A Jastrow factor for the transverse-field Ising model on a graph of eight sites and eight bonds

Each site has a spin ½ with Pauli matrices X, Y, Z, and a string is a product of these. Enclose the lowest eigenvalue E₀ of
  (a) H = −Z₁Z₂ − Z₂Z₃ − Z₂Z₄ − Z₃Z₅ − Z₄Z₆ − Z₄Z₇ − Z₅Z₈ − Z₇Z₈ − 2X₁ − 2X₂ − 2X₃ − 2X₄ − 2X₅ − 2X₆ − 2X₇ − 2X₈
  (b) H = −3Z₁Z₂ − 2Z₂Z₃ − 2Z₂Z₄ − 4Z₃Z₅ − 4Z₄Z₆ − 2Z₄Z₇ − 3Z₅Z₈ − 4Z₇Z₈ − 4X₁ − 4X₂ − 2X₃ − X₄ − 2X₅ − 4X₆ − 4X₇ − X₈

Bounds are rounded outwards (lower ones down, upper ones up). Percentages come from the rounded numbers as printed.

(a) Call a bond broken if its ZZ term is positive, and let ψ be the product of a factor x for each broken bond. No off-diagonal element of H is positive, so the least value of Hψ/ψ is a lower bound (Barta). Flipping a spin multiplies ψ by x for each of its bonds that breaks, and by 1/x for each that heals. Divide the size of each ZZ coupling into shares for its first and second site. Then Hψ/ψ is a sum over sites of a field term, the coefficient of X times those factors, and a bond term, the shares of the broken bonds minus those of the others. Each site can be minimized separately. Take
bond | x | shares of its two sites
1–2 | 3/4 | 1/2, 1/2
2–3 | 4/5 | 1/2, 1/2
2–4 | 6/7 | 1/2, 1/2
3–5 | 3/4 | 1/2, 1/2
4–6 | 3/4 | 1/2, 1/2
4–7 | 4/5 | 1/2, 1/2
5–8 | 4/5 | 1/2, 1/2
7–8 | 3/4 | 1/2, 1/2
Each line names a site's bonds, and gives its field term plus its bond term for every pattern, in binary order with 1 for broken (00, 01, 10, 11 for two bonds):
  sites 1 (1–2) and 6 (4–6), x = (3/4), shares (1/2): −3/2 − 1/2, −8/3 + 1/2; least −13/6
  site 2 (1–2, 2–3, 2–4), x = (3/4, 4/5, 6/7), shares (1/2, 1/2, 1/2): −36/35 − 3/2, −7/5 − 1/2, −45/28 − 1/2, −35/16 + 1/2, −64/35 − 1/2, −112/45 + 1/2, −20/7 + 1/2, −35/9 + 3/2; least −177/70
  sites 3 (2–3, 3–5), 7 (4–7, 7–8) and 8 (5–8, 7–8), x = (4/5, 3/4), shares (1/2, 1/2): −6/5 − 1, −32/15, −15/8, −10/3 + 1; least −7/3
  site 4 (2–4, 4–6, 4–7), x = (6/7, 3/4, 4/5), shares (1/2, 1/2, 1/2): −36/35 − 3/2, −45/28 − 1/2, −64/35 − 1/2, −20/7 + 1/2, −7/5 − 1/2, −35/16 + 1/2, −112/45 + 1/2, −35/9 + 3/2; least −177/70
  site 5 (3–5, 5–8), x = (3/4, 4/5), shares (1/2, 1/2): −6/5 − 1, −15/8, −32/15, −10/3 + 1; least −7/3
So E₀ ≥ −13/6 − 177/70 − 7/3 − 177/70 − 7/3 − 13/6 − 7/3 − 7/3 = −1966/105 ≥ −18.7239.

For an upper bound, take these blocks side by side (unnormalized, with Z = 1 on ↑):
  5|↑↑↑⟩ + 4|↑↑↓⟩ + 3|↑↓↑⟩ + 4|↑↓↓⟩ + 4|↓↑↑⟩ + 3|↓↑↓⟩ + 4|↓↓↑⟩ + 5|↓↓↓⟩ on sites 1, 2 and 3, with ⟨X₁⟩ = ⟨X₃⟩ = 32/33, ⟨X₂⟩ = 31/33, ⟨Z₂⟩ = ⟨Z₃⟩ = 0, ⟨Z₁Z₂⟩ = ⟨Z₂Z₃⟩ = 8/33
  5|↑↑↑⟩ + 4|↑↑↓⟩ + 4|↑↓↑⟩ + 3|↑↓↓⟩ + 3|↓↑↑⟩ + 4|↓↑↓⟩ + 4|↓↓↑⟩ + 5|↓↓↓⟩ on sites 4, 6 and 7, with ⟨X₄⟩ = 31/33, ⟨Z₄⟩ = ⟨Z₇⟩ = 0, ⟨X₆⟩ = ⟨X₇⟩ = 32/33, ⟨Z₄Z₆⟩ = ⟨Z₄Z₇⟩ = 8/33
  4|↑↑⟩ + 3|↑↓⟩ + 3|↓↑⟩ + 4|↓↓⟩ on sites 5 and 8, with ⟨X₅⟩ = ⟨X₈⟩ = 24/25, ⟨Z₅⟩ = ⟨Z₈⟩ = 0, ⟨Z₅Z₈⟩ = 7/25
A term's mean is the product of its parts' means in the blocks. This gives ⟨H⟩ = −8/33 − 8/33 − 8/33 − 8/33 − 7/25 − 2·(32/33) − 2·(31/33) − 2·(32/33) − 2·(31/33) − 2·(24/25) − 2·(32/33) − 2·(32/33) − 2·(24/25) ≤ −16.6048.

Hence −18.7239 ≤ E₀ ≤ −16.6048, a gap of 13% of the trial energy's depth below the spectrum's mean (at 0). Numerically (uncertified) E₀ ≈ −17.0332, so the lower bound has 80% of the slack.

(b) Take
bond | x | shares of its two sites
1–2 | 2/3 | 2, 1
2–3 | 3/4 | 3/2, 1/2
2–4 | 4/5 | 7/4, 1/4
3–5 | 2/5 | 5/2, 3/2
4–6 | 1/2 | 3/4, 13/4
4–7 | 4/5 | 1/2, 3/2
5–8 | 2/3 | 2, 1
7–8 | 1/2 | 7/2, 1/2
The site terms are
  site 1 (1–2), x = (2/3), shares (2): −8/3 − 2, −6 + 2; least −14/3
  site 2 (1–2, 2–3, 2–4), x = (2/3, 3/4, 4/5), shares (1, 3/2, 7/4): −8/5 − 17/4, −5/2 − 3/4, −128/45 − 5/4, −40/9 + 9/4, −18/5 − 9/4, −45/8 + 5/4, −32/5 + 3/4, −10 + 17/4; least −117/20
  site 3 (2–3, 3–5), x = (3/4, 2/5), shares (1/2, 5/2): −3/5 − 3, −15/4 + 2, −16/15 − 2, −20/3 + 3; least −11/3
  site 4 (2–4, 4–6, 4–7), x = (4/5, 1/2, 4/5), shares (1/4, 3/4, 1/2): −8/25 − 3/2, −1/2 − 1/2, −32/25, −2 + 1, −1/2 − 1, −25/32, −2 + 1/2, −25/8 + 3/2; least −91/50
  site 5 (3–5, 5–8), x = (2/5, 2/3), shares (3/2, 2): −8/15 − 7/2, −6/5 + 1/2, −10/3 − 1/2, −15/2 + 7/2; least −121/30
  site 6 (4–6), x = (1/2), shares (13/4): −2 − 13/4, −8 + 13/4; least −21/4
  site 7 (4–7, 7–8), x = (4/5, 1/2), shares (3/2, 7/2): −8/5 − 5, −32/5 + 2, −5/2 − 2, −10 + 5; least −33/5
  site 8 (5–8, 7–8), x = (2/3, 1/2), shares (1, 1/2): −1/3 − 3/2, −4/3 − 1/2, −3/4 + 1/2, −3 + 3/2; least −11/6
So E₀ ≥ −14/3 − 117/20 − 11/3 − 91/50 − 121/30 − 21/4 − 33/5 − 11/6 = −33.72.

For an upper bound, take these blocks side by side:
  |↑↑⟩ + 2|↑↓⟩ + |↓↑⟩ + 3|↓↓⟩ on sites 1 and 2, with ⟨X₁⟩ = 14/15, ⟨X₂⟩ = 2/3, ⟨Z₂⟩ = −11/15, ⟨Z₁Z₂⟩ = 1/3
  |↑↓⟩ + |↓↑⟩ + 6|↓↓⟩ on sites 3 and 5, with ⟨X₃⟩ = ⟨X₅⟩ = 6/19, ⟨Z₃⟩ = ⟨Z₅⟩ = −18/19, ⟨Z₃Z₅⟩ = 17/19
  |↑↑⟩ + |↑↓⟩ + 3|↓↑⟩ + 7|↓↓⟩ on sites 4 and 6, with ⟨X₄⟩ = 1/3, ⟨Z₄⟩ = −14/15, ⟨X₆⟩ = 11/15, ⟨Z₄Z₆⟩ = 2/3
  |↑↓⟩ + 3|↓↓⟩ on sites 7 and 8, with ⟨X₇⟩ = 3/5, ⟨Z₇⟩ = −4/5, ⟨X₈⟩ = 0, ⟨Z₈⟩ = −1, ⟨Z₇Z₈⟩ = 4/5
This gives ⟨H⟩ = −3·(1/3) − 2·(−11/15)·(−18/19) − 2·(−11/15)·(−14/15) − 4·(17/19) − 4·(2/3) − 2·(−14/15)·(−4/5) − 3·(−18/19)·(−1) − 4·(4/5) − 4·(14/15) − 4·(2/3) − 2·(6/19) − 1/3 − 2·(6/19) − 4·(11/15) − 4·(3/5) ≤ −30.8692.

Hence −33.72 ≤ E₀ ≤ −30.8692, a gap of 9.2% of the trial energy's depth below the spectrum's mean (at 0). Numerically E₀ ≈ −31.2047, so the lower bound has 88% of the slack.